Temple and Schur bounds for Fe₄ as a three-armed star

All 4 sites are Fe³⁺ (s = 5/2). H = Σ J Sᵢ·Sⱼ over 3 bonds (model values, cm⁻¹):
J = 40 on 1–4
J = 30 on 1–2
J = 26 on 1–3
Bound E(S), the lowest energy of total spin S, and find the ground state's spin.

Bounds are rounded outwards (lower ones down, upper ones up), and the squared elements w and the terms of Schur's sum are rounded up. Errors and differences come from the printed numbers.

With S(…) summing spins, H is H₀ = 30 S₁·S(2,3,4) plus V = −4 S₁·S₃ + 10 S₁·S₄. If S(2,4) and S(2,3,4) have spins a and b, H₀ has Kambe's levels ε = −15 b(b+1) + 15 S(S+1) − 131.25. Piece by piece,
  −4 S₁·S₃ ≥ −4×(5/2)×(5/2) = −25
  10 S₁·S₄ ≥ −10×(5/2)×(5/2 + 1) = −87.5
So V ≥ −25 − 87.5 = −112.5.

By Weyl, a sector's nth level is at least its nth ε − 112.5; ρ is this bound for n = 2. Its first Kambe state has ⟨H⟩ = η ≥ E, where each bond of V adds J × projection factors × the dot product of the groups it joins. V's squared elements w to other states follow from 6j symbols, and only nonzero ones are listed. Temple gives E ≥ η − Σw/(ρ − η) if η < ρ. The Schur complement gives E ≥ L if L < ρ and Σ w/(ε − 112.5 − L) ≤ η − L.

S = 5, 21 multiplets: (a, b) = (5, 15/2) at ε = −637.5, (4, 13/2) at −412.5, (5, 13/2) at −412.5, (3, 11/2) at −217.5, …
  η = −637.5 − 4×(1/3)×(−85/4) + 10×(1/3)×(−85/4) = −680, and ρ = −525.
  To (4, 13/2) at −412.5: w = 10²×50/21 < 238.1
  To (5, 13/2) at −412.5: w = (−2×4 − 10)²×50/63 < 257.2
  Temple: E ≥ −680 − 495.3/155 ≥ −683.20.
  Schur: L = −683.14 works, as 238.1/158.14 + 257.2/158.14 ≤ 1.506 + 1.627 = 3.133 ≤ 3.14.

S = 4, 24 multiplets: (a, b) = (4, 13/2) at ε = −562.5, (5, 13/2) at −562.5, (3, 11/2) at −367.5, (4, 11/2) at −367.5, …
  η = −562.5 − 4×(5/13)×(−75/4) + 10×(4/13)×(−75/4) = −15375/26, between −591.347 and −591.346. The lowest ε is degenerate, so Weyl's E ≥ −675 stands.

S = 3, 24 multiplets: (a, b) = (3, 11/2) at ε = −487.5, (4, 11/2) at −487.5, (5, 11/2) at −487.5, (2, 9/2) at −322.5, …
  η = −487.5 − 4×(5/11)×(−65/4) + 10×(3/11)×(−65/4) = −5525/11, between −502.273 and −502.272. The lowest ε is degenerate, so Weyl's E ≥ −600 stands.

Diagonalization certifies −682.02829 ≤ E(5) ≤ −682.02828. Errors from that upper end, relative to η − E ≈ −680 + 682.02828 = 2.02828, with Schur and Ritz keeping the lowest Kambe states exactly:
  Weyl: ≥ −750 (3351%)
  Temple: ≥ −683.20 (58%)
  1 state: ≥ −683.14 (55%), ≤ −680 (100%)
  3 states: ≥ −682.0367 (0.42%), ≤ −681.999 (1.4%)
  6 states: ≥ −682.02835 (<0.01%), ≤ −682.02800 (0.014%)
Second-order perturbation theory, −680 − 238.1/225 − 257.2/225 ≈ −682.20, is too low by 8.5% of η − E.

For other spins Weyl gives E(6) ≥ −570 from (5, 15/2), E(2) ≥ −525 from (2, 9/2), E(1) ≥ −450 from (1, 7/2), and no less for the rest. So S = 5 is lowest, by between −675 + 682.02828 = 7.02828 and −591.346 + 682.02829 = 90.68229 cm⁻¹.